Bound states of a waveguide link with two leads

· · · · · · A → ·
· · B · · · C · ·
· D E F G H I J K
· L · · M N · · O
← P · · · · · · ·

The lettered columns are 2, 2, 1, 2, 1, 2, 1 and 2 wide, and the rows, from the top, 2, 2, 3, 3 and 1 high. Each arrow continues its row or column to infinity. With hard walls, bound the eigenvalues λₙ of −∇² below the continuum.

Bounds are rounded outwards (lower ones down, upper ones up). Gaps and binding energies come from the printed numbers.

The leads are 1 and 2 wide, so the continuum's edge is π²/4 = 2.467401. Hersch's method gives each shared border its own number p, and adds p∫ψ² over that border to the energy on one side and −p∫ψ² on the other, which changes nothing in total. Each piece then separates into intervals with these Robin coefficients at their ends (∞ at walls), and λ₁ is at least the lowest piece's level. The table gives each interval's two coefficients and its ground state, with rounded constants and coordinates measured within the piece, and adds up the exact levels, each rounded down.

piece | x ends: ground state | y ends: ground state | level ≥
A | (∞, 1.31): sin(1.20x) | (−0.89, ∞): sinh(0.827(2−y)) | 1.439 − 0.685 = 0.754
B | (∞, ∞): sin(πx/2) | (−1.32, ∞): sinh(1.31(2−y)) | 2.467 − 1.706 = 0.761
C | (∞, ∞): sin(πx/2) | (−1.3, 0.89): cosh(1.30(2−y) + 0.84) | 2.467 − 1.697 = 0.770
D | (∞, −0.48): sin(0.173x) | (1.3, ∞): sin(0.854(3−y)) | 0.029 + 0.728 = 0.757
E | (0.48, −0.21): sin(0.170x + 0.34) | (∞, 1.32): sin(0.856y) | 0.028 + 0.731 = 0.759
F | (0.21, −0.43): cosh(0.578x + 0.38) | (∞, ∞): sin(πy/3) | −0.335 + 1.096 = 0.761
G | (0.43, 0.08): cos(0.461x − 0.75) | (0.55, ∞): sin(0.737(3−y)) | 0.212 + 0.543 = 0.755
H | (−0.08, 0.23): cos(0.354x + 0.22) | (0.83, ∞): sin(0.793(3−y)) | 0.125 + 0.628 = 0.753
I | (−0.23, 0.55): sin(0.166(2−x) + 0.29) | (∞, 1.3): sin(0.854y) | 0.027 + 0.728 = 0.755
J | (−0.55, 0.48): cosh(0.585(1−x) + 1.2) | (∞, ∞): sin(πy/3) | −0.342 + 1.096 = 0.754
K | (−0.48, ∞): sin(0.173(2−x)) | (1.3, ∞): sin(0.854(3−y)) | 0.029 + 0.728 = 0.757
L | (∞, ∞): sin(πx/2) | (1.34, −1.3): sinh(1.30y + 2.1) | 2.467 − 1.690 = 0.777
M | (∞, 0.47): sin(1.00x) | (∞, −0.55): sinh(0.497y) | 1.008 − 0.247 = 0.761
N | (−0.47, ∞): sin(1.20(1−x)) | (∞, −0.83): sinh(0.818y) | 1.431 − 0.669 = 0.762
O | (∞, ∞): sin(πx/2) | (∞, −1.3): sinh(1.30y) | 2.467 − 1.688 = 0.779
P | (3.02, ∞): sin(1.36(2−x)) | (∞, −1.34): sinh(1.05y) | 1.847 − 1.093 = 0.754

The lead at P, with p = −3.02, has π² − 3.02² ≥ 0.749 and the lead at A, with p = −1.31, has π²/4 − 1.31² ≥ 0.751. So λ₁ ≥ 0.749.

Cutting off a lead 1.5 widths down with a Robin wall of coefficient κ leaves a tail that costs at least its threshold minus κ². So λₙ is at least the smaller of that and the cut region's n-th level, which finite elements bound by Lehmann–Goerisch. The same functions, with tails that decay at the rate κ, give upper bounds. Binding is the edge minus the upper bound.

n | widest lead's κ | lower | upper | binding/edge | gap/binding
1 | 1.269 | 0.855165 | 0.855182 | 65.3% | 0.0011%
2 | 1.155 | 1.13103 | 1.13108 | 54.2% | 0.0037%
3 | 1.083 | 1.29321 | 1.29324 | 47.6% | 0.0026%
4 | 0.8258 | 1.78512 | 1.78515 | 27.7% | 0.0044%
5 | 0.7964 | 1.83298 | 1.83301 | 25.7% | 0.0047%
6 | 0.5068 | 2.21044 | 2.21048 | 10.4% | 0.016%
7 | 0.3756 | 2.32615 | 2.32623 | 5.72% | 0.057%

Neumann cuts at the arrows' tails (Robin ones in narrower leads) leave level 8 at or above 2.617, so exactly seven levels lie below the edge. The maps give the trial probabilities in percent (uncertified), with the sign of ψ, or ± where both signs matter.

n = 1, with under 1% in the leads:
 ·  ·  ·  ·  · <1  ·  ·
 · <1  ·  ·  ·  1  ·  ·
 1  6  7 38 18 16  2  1
<1  ·  ·  8  2  ·  · <1
<1  ·  ·  ·  ·  ·  ·  ·

n = 2, with under 1% in the leads:
  ·   ·   ·   ·   ·  <1   ·   ·
  ·  +2   ·   ·   ·  −1   ·   ·
+12 +37  +9  ±3  −3 −20  −8  −5
 <1   ·   ·  <1  <1   ·   ·  <1
 <1   ·   ·   ·   ·   ·   ·   ·

n = 3, with under 1% in the leads:
  ·   ·   ·   ·   ·  <1   ·   ·
  ·  +1   ·   ·   ·  +1   ·   ·
 +9 +17  ±1 −12  −2 +17 +15 +12
 <1   ·   · −10  −2   ·   ·  +1
 <1   ·   ·   ·   ·   ·   ·   ·

n = 4, with under 1% in the leads:
  ·   ·   ·   ·   ·  <1   ·   ·
  ·  <1   ·   ·   ·  −2   ·   ·
 <1  <1  <1  ±4  −9 −16  +9 +32
 <1   ·   · +21  +4   ·   ·  +3
 <1   ·   ·   ·   ·   ·   ·   ·

n = 5, with under 1% in the leads:
  ·   ·   ·   ·   ·  <1   ·   ·
  ·  <1   ·   ·   ·  <1   ·   ·
+21  ±8 −15 ±17  +2  +2  −1  −3
 +2   ·   · +23  +6   ·   ·  <1
 <1   ·   ·   ·   ·   ·   ·   ·

n = 6, with 2% in the leads:
  ·   ·   ·   ·   ·  −6   ·   ·
  ·  −1   ·   ·   ·  −6   ·   ·
+18 ±10  −4 +10  +4  −8  ±1  +8
 +5   ·   · −12  −3   ·   ·  +2
 <1   ·   ·   ·   ·   ·   ·   ·

n = 7, with 30% in the leads:
  ·   ·   ·   ·   · +41   ·   ·
  ·  −1   ·   ·   · +13   ·   ·
 +3  −2  <1  +2  <1  −3  <1  +2
 +1   ·   ·  −1  <1   ·   ·  +1
 <1   ·   ·   ·   ·   ·   ·   ·